The order of the low levels of two electrons on charges 1, 1, 1/2 and 1 (60° rhombus, R = 2 bohr)

Two electrons move in the continuum around fixed point charges: X(1), X(2), X(3) and X(4) go round a rhombus of side R, whose angle at X(1) is 60°, where R = 2. In atomic units Ĥ = h₁ + h₂ + 1/r₁₂, with h = −∇²/2 − 1/r_X(1) − 1/r_X(2) − (1/2)/r_X(3) − 1/r_X(4). Energies omit the Coulomb energy among the centres, 2·(1/2)/2 + 3·1/2 + (1/2)/3.464 ≈ 2.144. The point group is C2v, with X(1) at (0, 0, 1.48), X(2) at (0, 1.00, −0.25), X(3) at (0, 0, −1.98) and X(4) at (0, −1.00, −0.25). Levels are numbered 1¹A₁, 2¹A₁, … in each sector. How much of their order can be proved?

Bounds are rounded outwards (lower ones down, upper ones up). Gaps come from the printed numbers.

The states of h below −0.3 are counted by the eigenvalues above 1 of its Birman–Schwinger kernel. Expanding that in 1540 Sturmians, with a bound on the rest, shows that eigenvalue number 30 is at most 0.966, so there are only 29: 12×a₁ + 7×b₂ + 7×b₁ + 3×a₂. Gaussian orbitals |i⟩ approximate those, and 5×a₁ + 2×b₂ + b₁ + a₂ more allow for correlation. Bounds on their residuals prove h ≥ Σ eᵢ|i⟩⟨i| − 0.3(1 − P), where P projects on all 38. These are the main ones used below, with their radius about the centre of charge, their mean inverse distance from each kind of centre (which shows where they sit) and their e:

orbital | √⟨r²⟩ | ⟨1/r_X(1)⟩ | ⟨1/r_X(2)⟩ | ⟨1/r_X(3)⟩ | e
1a₁ | 1.44 | 0.71 | 0.83 | 0.48 | −1.9466
2a₁ | 2.03 | 0.90 | 0.55 | 0.52 | −1.3490
1b₂ | 1.88 | 0.47 | 0.83 | 0.44 | −1.3288
1b₁ | 2.42 | 0.44 | 0.47 | 0.38 | −1.0008
3a₁ | 3.0 | 0.41 | 0.46 | 0.61 | −0.8803
4a₁ | 3.3 | 0.41 | 0.39 | 0.37 | −0.7593
2b₂ | 3.3 | 0.40 | 0.38 | 0.33 | −0.6887
2b₁ | 3.5 | 0.35 | 0.33 | 0.34 | −0.6361
3b₂ | 4.3 | 0.26 | 0.35 | 0.28 | −0.6076
6a₁ | 4.5 | 0.34 | 0.28 | 0.27 | −0.5947

Without repulsion a configuration has its bare energy, the sum of its e. A state with an electron outside P is only known to lie above −1.9466 − 0.3 = −2.2466, a ceiling on every bound from these orbitals. Bazley's projection restores part of the repulsion: by Cauchy–Schwarz, 1/r₁₂ is at least the operator that is (Q r₁₂ Q)⁻¹ on a set Q of configurations and 0 elsewhere, so that replacement lowers every level. Here Q holds all 1444 products, and the true Ĥ in the same space gives upper bounds (36 s). Each gap is relative to the level's distance below the one-electron ion at −1.946.

level | leading configuration (uncertified) | its bare energy | lower | upper | gap
1¹A₁ | (1a₁)² 94% | −1.9466 − 1.9466 = −3.8932 | −3.298 | −3.273 | 1.9%
1³A₁ | 1a₁ 2a₁ 98% | −1.9466 − 1.3490 = −3.2956 | −2.886 | −2.878 | 0.86%
1³B₂ | 1a₁ 1b₂ 98% | −1.9466 − 1.3288 = −3.2754 | −2.852 | −2.843 | 1.0%
2¹A₁ | 1a₁ 2a₁ 90% | −1.9466 − 1.3490 = −3.2956 | −2.734 | −2.709 | 3.3%
1¹B₂ | 1a₁ 1b₂ 87% | −1.9466 − 1.3288 = −3.2754 | −2.682 | −2.652 | 4.2%
1³B₁ | 1a₁ 1b₁ 95% | −1.9466 − 1.0008 = −2.9474 | −2.569 | −2.556 | 2.1%
1¹B₁ | 1a₁ 1b₁ 86% | −1.9466 − 1.0008 = −2.9474 | −2.513 | −2.489 | 4.4%
2³A₁ | 1a₁ 3a₁ 88% | −1.9466 − 0.8803 = −2.8269 | −2.492 | −2.484 | 1.5%
3¹A₁ | 1a₁ 3a₁ 77% | −1.9466 − 0.8803 = −2.8269 | −2.463 | −2.447 | 3.2%
4¹A₁ | 1a₁ 4a₁ 78% | −1.9466 − 0.7593 = −2.7059 | −2.394 | −2.384 | 2.3%
3³A₁ | 1a₁ 4a₁ 84% | −1.9466 − 0.7593 = −2.7059 | −2.388 | −2.377 | 2.6%
2¹B₂ | 1a₁ 2b₂ 68% | −1.9466 − 0.6887 = −2.6353 | −2.348 | −2.342 | 1.5%
2³B₂ | 1a₁ 2b₂ 86% | −1.9466 − 0.6887 = −2.6353 | −2.326 | −2.317 | 2.4%
3³B₂ | 1a₁ 3b₂ 86% | −1.9466 − 0.6076 = −2.5542 | −2.305 | −2.298 | 2.0%
4³A₁ | 1a₁ 6a₁ 88% | −1.9466 − 0.5947 = −2.5413 | −2.299 | −2.293 | 1.7%
2¹B₁ | 1a₁ 2b₁ 85% | −1.9466 − 0.6361 = −2.5827 | −2.298 | −2.289 | 2.6%
2³B₁ | 1a₁ 2b₁ 87% | −1.9466 − 0.6361 = −2.5827 | −2.298 | −2.289 | 2.6%

The same calculation puts every other level at −2.288 or above, so exactly 8·1 + 9·3 = 35 states lie lower, counting each level's spin and spatial degeneracy. The proved order is 1¹A₁ < 1³A₁ < 1³B₂ < 2¹A₁ < 1¹B₂ < 1³B₁ < {1¹B₁, 2³A₁} < 3¹A₁ < {4¹A₁, 3³A₁} < 2¹B₂ < 2³B₂ < {3³B₂, 4³A₁, 2¹B₁, 2³B₁}, with overlapping enclosures in braces. Repulsion puts 1³B₂ below 2¹A₁, although 1a₁ 1b₂ starts 0.0202 above 1a₁ 2a₁.

Separate Temple–Lehmann bounds with correlated Gaussians narrow 1¹A₁ to [−3.2770963, −3.2770795], 1³A₁ to [−2.8796361, −2.8796009], 1³B₂ to [−2.8442078, −2.8441878] and 2¹A₁ to [−2.71342, −2.71313].

Where one configuration makes up at least half of both a triplet and a singlet of the same symmetry, the best of these enclosures test Hund's rule. The means are those of the pure configuration in each spin:

configuration | levels | ⟨r₁₂⟩ | ⟨1/r₁₂⟩ | singlet − triplet | lower level
1a₁ 2a₁ | 1³A₁, 2¹A₁ | 2.63, 1.94 | 0.435, 0.678 | [0.1661809, 0.1665061] | triplet
1a₁ 1b₂ | 1³B₂, 1¹B₂ | 2.54, 1.83 | 0.450, 0.731 | [0.1621878, 0.1922078] | triplet
1a₁ 1b₁ | 1³B₁, 1¹B₁ | 2.79, 2.43 | 0.416, 0.530 | [0.043, 0.080] | triplet
1a₁ 3a₁ | 2³A₁, 3¹A₁ | 3.12, 3.03 | 0.373, 0.462 | [0.021, 0.045] | triplet
1a₁ 4a₁ | 3³A₁, 4¹A₁ | 3.36, 3.30 | 0.349, 0.400 | [−0.017, 0.004] | undecided
1a₁ 2b₂ | 2³B₂, 2¹B₂ | 3.34, 3.30 | 0.352, 0.386 | [−0.031, −0.016] | singlet
1a₁ 2b₁ | 2³B₁, 2¹B₁ | 3.59, 3.56 | 0.325, 0.344 | [−0.009, 0.009] | undecided